Quantum Max Cut on a triangulated polyhedron with 10 vertices, with weights

On 10 qubits, hᵢⱼ = (1 − SWAPᵢⱼ)/2 projects on a singlet. Bound the top eigenvalue λ of Σ w hᵢⱼ over the 24 edges:
w = 3 on 1–2, 2–3, 3–4, 3–8, 4–8, 5–10, 6–7, 6–9, 7–9, 9–10
w = 2 on 1–3, 1–7, 3–6, 4–5, 4–6, 5–9, 7–8, 8–9
w = 1 on 1–8, 2–6, 2–7, 4–10, 5–6, 8–10

Bounds are rounded outwards (lower ones down, upper ones up). Percentages come from the printed bounds, and the share of λ that the matching achieves is rounded down.

Any state's score bounds λ from below. A maximum cut, {1,3,4,7,9,10} | {2,5,6,8}, misses 1–3, 1–7, 2–6, 3–4, 4–10, 5–6, 7–9, 9–10, and scores 36/2 as a product state. Singlets on the matching 1–7, 2–3, 4–8, 5–10, 6–9 leave 1/4 on the other edges, and score 14 + 38/4 = 23.5.

From above, a star of d edges has Σh ≤ (d+1)/2, so the positive parts of 2⟨h⟩ − 1 form a fractional matching. Its dual, yᵢ + yⱼ ≥ w with y = 3/2 on every vertex, gives λ ≤ (52 + 15)/2 = 33.5.

Squares of Hermitian operators are nonnegative, and expand by h² = h and {hᵢⱼ, hᵢₖ} = (hᵢⱼ + hᵢₖ − hⱼₖ)/2. Images are under (1 5)(2 10)(3 9)(4 7)(6 8).
  (7 − 3(h₃,₆ + h₄,₆ + h₆,₇ + h₆,₉))² = 49 − 19.5(h₃,₆ + h₄,₆ + h₆,₇ + h₆,₉) − 4.5(h₃,₄ + h₃,₇ + h₃,₉ + h₄,₇ + h₄,₉ + h₇,₉), weight 4, 2 images
  (3 − 2(h₁,₂ + h₁,₃ + h₂,₃))² = 9 − 6(h₁,₂ + h₁,₃ + h₂,₃), weight 40, 2 images
  (3 − 2(h₁,₂ + h₁,₇ + h₂,₇))² = 9 − 6(h₁,₂ + h₁,₇ + h₂,₇), weight 20, 2 images
  (3 − 2(h₁,₇ + h₁,₈ + h₇,₈))² = 9 − 6(h₁,₇ + h₁,₈ + h₇,₈), weight 20, 2 images
  (3 − 2(h₂,₃ + h₂,₆ + h₃,₆))² = 9 − 6(h₂,₃ + h₂,₆ + h₃,₆), weight 20, 2 images
  (3 − 2(h₃,₄ + h₃,₆ + h₄,₆))² = 9 − 6(h₃,₄ + h₃,₆ + h₄,₆), weight 7, 2 images
  (3 − 2(h₃,₄ + h₃,₈ + h₄,₈))² = 9 − 6(h₃,₄ + h₃,₈ + h₄,₈), weight 47, 2 images
The weighted sum is ≥ 0, with constant 2×4×49 + 2×40×9 + 2×20×9 + 2×20×9 + 2×20×9 + 2×7×9 + 2×47×9 = 3164. Dropping non-edges, each coefficient of −h should reach 120w:
  1–2, 5–10: 40×6 + 20×6 = 360
  1–3, 5–9: 40×6 = 240
  1–7, 4–5: 2×20×6 = 240
  1–8, 5–6: 20×6 = 120
  2–3, 9–10: 40×6 + 20×6 = 360
  2–6, 8–10: 20×6 = 120
  2–7, 4–10: 20×6 = 120
  3–4, 7–9: 2×4×4.5 + 7×6 + 47×6 = 360
  3–6, 8–9: 4×19.5 + 20×6 + 7×6 = 240
  3–8, 6–9: 4×19.5 + 47×6 = 360
  4–6, 7–8: 4×19.5 + 20×6 + 7×6 = 240
  4–8, 6–7: 4×19.5 + 47×6 = 360
So λ ≤ 3164/120 < 26.3667.

Diagonalization certifies 24.81770 ≤ λ ≤ 24.81771. Measured from the lower end, the stars are 35% off and these squares 6.2%. At level k of a hierarchy, a semidefinite program finds the best sum of squares of degree-k polynomials in Paulis or swaps:
  Pauli level 1 (25 moments): λ ≤ 31.4925, 27% off
  swap level 1 (355 moments, 0.1 s): λ ≤ 25.6157, 3.2% off
  Pauli level 2 (355 moments, 0.3 s): λ ≤ 25.1073, 1.2% off
  swap level 1 plus products of two edges (2130 moments, 15 s): λ ≤ 24.81771, <0.001% off

Uncertified ⟨h⟩ at swap level 1 (in brackets, the top eigenstate), for one edge of each symmetry class: 0.70 (0.78) on 1–2, 0.17 (0.11) on 1–3, 0.63 (0.59) on 1–7, 0.29 (0.25) on 1–8, 0.63 (0.60) on 2–3, 0.29 (0.24) on 2–6, 0.17 (0.12) on 2–7, 0.39 (0.38) on 3–4, 0.50 (0.50) on 3–6, 0.54 (0.52) on 3–8, 0.50 (0.50) on 4–6, 0.55 (0.52) on 4–8. The relaxation puts 7.548 on the 21 pairs within {1,2,3,4,6,7,8}, where a total spin ≥ 1/2 allows (7 − 1)(7 + 3)/8 = 7.5. That constraint with its symmetry images gives 25.6007, closing 2% of the gap.

Total spin 5 scores 0. For each lower total spin S, the top eigenvalue, and its bound from swap level 1 with ⟨hS²⟩ = S(S+1)⟨h⟩ imposed:
  S = 4, irrep [9,1], dimension 10 − 1 = 9: x/2 ≈ 9.054, where x⁴ − 52x³ + 983x² − 7982x + 23450 = 0; bound 9.122
  S = 3, irrep [8,2], dimension 45 − 10 = 35: 16.373; bound 16.594
  S = 2, irrep [7,3], dimension 120 − 45 = 75: 20.781; bound 21.538
  S = 1, irrep [6,4], dimension 210 − 120 = 90: 23.882; bound 24.688
  S = 0, irrep [5,5], dimension 252 − 210 = 42: 24.818; bound 25.523
Only S = 0 has a bound reaching λ.

By the printed squares alone, the matching achieves 23.5/26.3667 ≥ 89.1% of λ.